Order of two Bloch levels at Γ in an orthorhombic lattice with space group Pbcn

A particle in the infinite continuum has H = −∇² + V, with

V = 0.8 C₁ + 0.5 C₂ − 0.5 C₃
C₁ = cos x sin y sin z
C₂ = sin x sin 2z
C₃ = cos x cos y cos 2z

The coordinates are the phases bᵢ·r of the cell's reciprocal basis, so ∇² = ∂x² + 1.5∂y² + 0.5∂z², with energies in units of ħ²b₁²/2m. Reciprocal vectors G = (h, j, l) have integer entries, and |G|² = h² + 1.5j² + 0.5l².

At Bloch vector k = (0, 0, 0), sector A is even under (x, y, z) → (−x + π, y + π, z) and (−x, −y, −z), and odd under (−x, y, −z + π). Sector B is even under (−x + π, y + π, z) and (x + π, y + π, −z + π), and odd under (x, −y, z + π). Bound their lowest levels, E_A and E_B, and Δ = E_B − E_A.

Bounds are rounded outwards (lower ones down, upper ones up). Percentages and bounds on Δ come from the printed numbers.

Term by term V ≥ −(0.8×1 + 0.5×1 + 0.5×1) = −1.8, and subdividing the cell proves V ≥ v = −0.944.

Sector A has symmetrized waves of kinetic energy 0.5, 1.5, 3, …, of which 13 are needed.

function | kinetic energy t | mean square
f₁ = cos z | 0.5 | 1/2
f₂ = sin x sin z | 1.5 | 1/4
f₃ = cos x cos y cos z | 3 | 1/8
f₄ = cos 2x cos z | 4.5 | 1/4
f₅ = cos x sin y sin 2z | 4.5 | 1/8
f₆ = cos 3z | 4.5 | 1/2
f₇ = sin 2x sin y | 5.5 | 1/4
f₈ = sin x sin 3z | 5.5 | 1/4
f₉ = sin 2x cos y sin z | 6 | 1/8
f₁₀ = cos x cos y cos 3z | 7 | 1/8
f₁₁ = sin 2x sin y cos 2z | 7.5 | 1/8
f₁₂ = cos 2x cos 3z | 8.5 | 1/4
f₁₃ = sin 2x cos y sin 3z | 10 | 1/8

C₁f₁ = (1/2) f₅
C₂f₁ = (1/2) f₂ + (1/2) f₈
C₃f₁ = (1/2) f₃ + (1/2) f₁₀
Vf₁ = 0.25 f₂ − 0.25 f₃ + 0.4 f₅ + 0.25 f₈ − 0.25 f₁₀
C₁f₂ = (1/4) f₇ − (1/4) f₁₁
C₂f₂ = (1/4) f₁ − (1/4) f₄ − (1/4) f₆ + (1/4) f₁₂
C₃f₂ = −(1/4) f₉ + (1/4) f₁₃
Vf₂ = 0.125 f₁ − 0.125 f₄ − 0.125 f₆ + 0.2 f₇ + 0.125 f₉ − 0.2 f₁₁ + 0.125 f₁₂ − 0.125 f₁₃

So f₁ has energy θ = 0.5, and squared couplings (after normalization) w₂ = 0.25²/2 = 0.03125, w₃ = 0.25²/4 = 0.015625, w₅ = 0.4²/4 = 0.04, w₈ = 0.25²/2 = 0.03125 and w₁₀ = 0.25²/4 = 0.015625. Orthogonal to f₁ and f₂, H ≥ t + v ≥ 3 − 0.944 = 2.056. So E = 0.436 is a lower bound if the Schur complement of H − E on f₁ and f₂ is nonnegative. Each other function lowers that by at most the product of its couplings over t + v − E, which leaves 1/2 × [[a, b], [b, c]], with
a = 0.064 − 0.015625/1.62 − 0.04/3.12 − 0.03125/4.12 − 0.015625/5.62 ≥ 0.0311
c = 0.532 − 0.0234375/3.12 − 0.02/4.12 − (1/256)/4.62 − 0.01/6.12 − 0.0078125/7.12 − (1/256)/8.62 ≥ 0.5156
b = 0.125
As a > 0 and ac ≥ b², E_A ≥ 0.436. From above, f₁ + u f₂ has energy (0.5 + 0.25 u + 0.75 u²)/(1 + 0.5 u²), and u = −0.24 gives E_A ≤ 0.470.

Sector B starts at t = 0.5, 1.5, 2.5, …, of which 13 are needed.

function | t | mean square
g₁ = sin z | 0.5 | 1/2
g₂ = sin x cos z | 1.5 | 1/4
g₃ = cos x sin y | 2.5 | 1/4
g₄ = cos x cos y sin z | 3 | 1/8
g₅ = cos 2x sin z | 4.5 | 1/4
g₆ = cos x sin y cos 2z | 4.5 | 1/8
g₇ = sin x cos 3z | 5.5 | 1/4
g₈ = cos 2y sin z | 6.5 | 1/4
g₉ = cos x cos y sin 3z | 7 | 1/8
g₁₀ = sin 2x sin y sin 2z | 7.5 | 1/8
g₁₁ = sin 2y cos 2z | 8 | 1/4
g₁₂ = cos 2x cos 2y sin z | 10.5 | 1/8
g₁₃ = cos 2x sin 2y cos 2z | 12 | 1/8

C₁g₁ = (1/2) g₃ − (1/2) g₆
C₂g₁ = (1/2) g₂ − (1/2) g₇
C₃g₁ = −(1/2) g₄ + (1/2) g₉
Vg₁ = 0.25 g₂ + 0.4 g₃ + 0.25 g₄ − 0.4 g₆ − 0.25 g₇ − 0.25 g₉
C₁g₃ = (1/4) g₁ + (1/4) g₅ − (1/4) g₈ − (1/4) g₁₂
C₂g₃ = (1/2) g₁₀
C₃g₃ = (1/4) g₁₁ + (1/4) g₁₃
Vg₃ = 0.2 g₁ + 0.2 g₅ − 0.2 g₈ + 0.25 g₁₀ − 0.125 g₁₁ − 0.2 g₁₂ − 0.125 g₁₃

Here θ = 0.5, and w₂ = 0.25²/2 = 0.03125, w₃ = 0.4²/2 = 0.08, w₄ = 0.25²/4 = 0.015625, w₆ = 0.4²/4 = 0.04, w₇ = 0.25²/2 = 0.03125 and w₉ = 0.25²/4 = 0.015625. Keeping g₁ and g₃, with E = 0.306 below 1.5 − 0.944:
a = 0.194 − 0.03125/0.25 − 0.015625/1.75 − 0.04/3.25 − 0.03125/4.25 − 0.015625/5.75 ≥ 0.0376
c = 1.097 − 0.02/3.25 − 0.02/5.25 − 0.015625/6.25 − 0.0078125/6.75 − 0.01/9.25 − (1/256)/10.75 ≥ 1.0819
b = 0.2
As a > 0 and ac ≥ b², E_B ≥ 0.306. From above, g₁ + u g₃ has energy (0.5 + 0.4 u + 1.25 u²)/(1 + 0.5 u²), and u = −0.2 gives E_B ≤ 0.461.

So far −0.164 ≤ Δ ≤ 0.025, which leaves the order open. Now let P project on a sector's n functions of least kinetic energy, listed above or not. Ritz's upper bound ignores the rest. Schur's lower bound keeps the couplings to them, but lowers V to −0.944 among them. Aronszajn's lowers W = V + 0.944 ≥ 0 to WP(PWP)⁻¹PW, and also bounds the second level, which Temple's inequality needs.

sector | n | Ritz (upper) | Schur | Aronszajn | Temple | (upper − best lower)/splitting | time
A | 1 | 0.50 | 0.33 | 0.34 | −0.15 | 431% | 4 ms
A | 3 | 0.464 | 0.440 | 0.441 | 0.377 | 62% | 4 ms
A | 8 | 0.4475 | 0.4445 | 0.4445 | 0.4315 | 8.1% | 4 ms
A | 18 | 0.445042 | 0.444948 | 0.444949 | 0.444162 | 0.25% | 5 ms
A | 41 | 0.4449604 | 0.4449568 | 0.4449568 | 0.4449038 | 0.0097% | 8 ms
A | 94 | 0.44495701 | 0.44495700 | 0.44495700 | 0.44495696 | 2.7×10⁻⁵% | 19 ms
B | 1 | 0.50 | 0.28 | 0.31 | −0.75 | 511% | 4 ms
B | 3 | 0.433 | 0.400 | 0.401 | 0.334 | 86% | 4 ms
B | 7 | 0.417 | 0.406 | 0.406 | 0.370 | 30% | 4 ms
B | 16 | 0.40796 | 0.40779 | 0.40779 | 0.40655 | 0.46% | 5 ms
B | 39 | 0.4078157 | 0.4078095 | 0.4078095 | 0.4077252 | 0.017% | 16 ms
B | 89 | 0.40780988 | 0.40780987 | 0.40780987 | 0.40780980 | 2.7×10⁻⁵% | 43 ms

Hence −0.03714714 ≤ Δ ≤ −0.03714712, and B is lower. Among all the levels at this k (uncertified), E_A is band 3 and E_B is band 2.

First-order perturbation theory gives Δ = 0, missing the splitting. Second order gives 0.5 − 0.03125/1 − 0.015625/2.5 − 0.04/4 − 0.03125/5 − 0.015625/6.5 ≈ 0.44385 for A, which is provably too low, by about 3.0% of |Δ|. For B it gives 0.5 − 0.03125/1 − 0.08/2 − 0.015625/2.5 − 0.04/4 − 0.03125/5 − 0.015625/6.5 ≈ 0.40385, which is provably too low, by about 11% of |Δ|.

Against E_B ≈ 0.40781, at n = 7 the Ritz value, 0.41679, is 0.00898 too high and the Schur bound, 0.40607, is 0.00174 too low. The omitted part of the state has mean kinetic energy 6.0 and mean potential −0.06 (uncertified), where the bound assumes −0.944. Giving every omitted function the least of their kinetic energies, 5.5, makes the Schur bound 0.40458, which multiplies its error by 1.9. Using the floor −1.8 instead makes the Schur bound 0.40360, which multiplies its error by 2.4.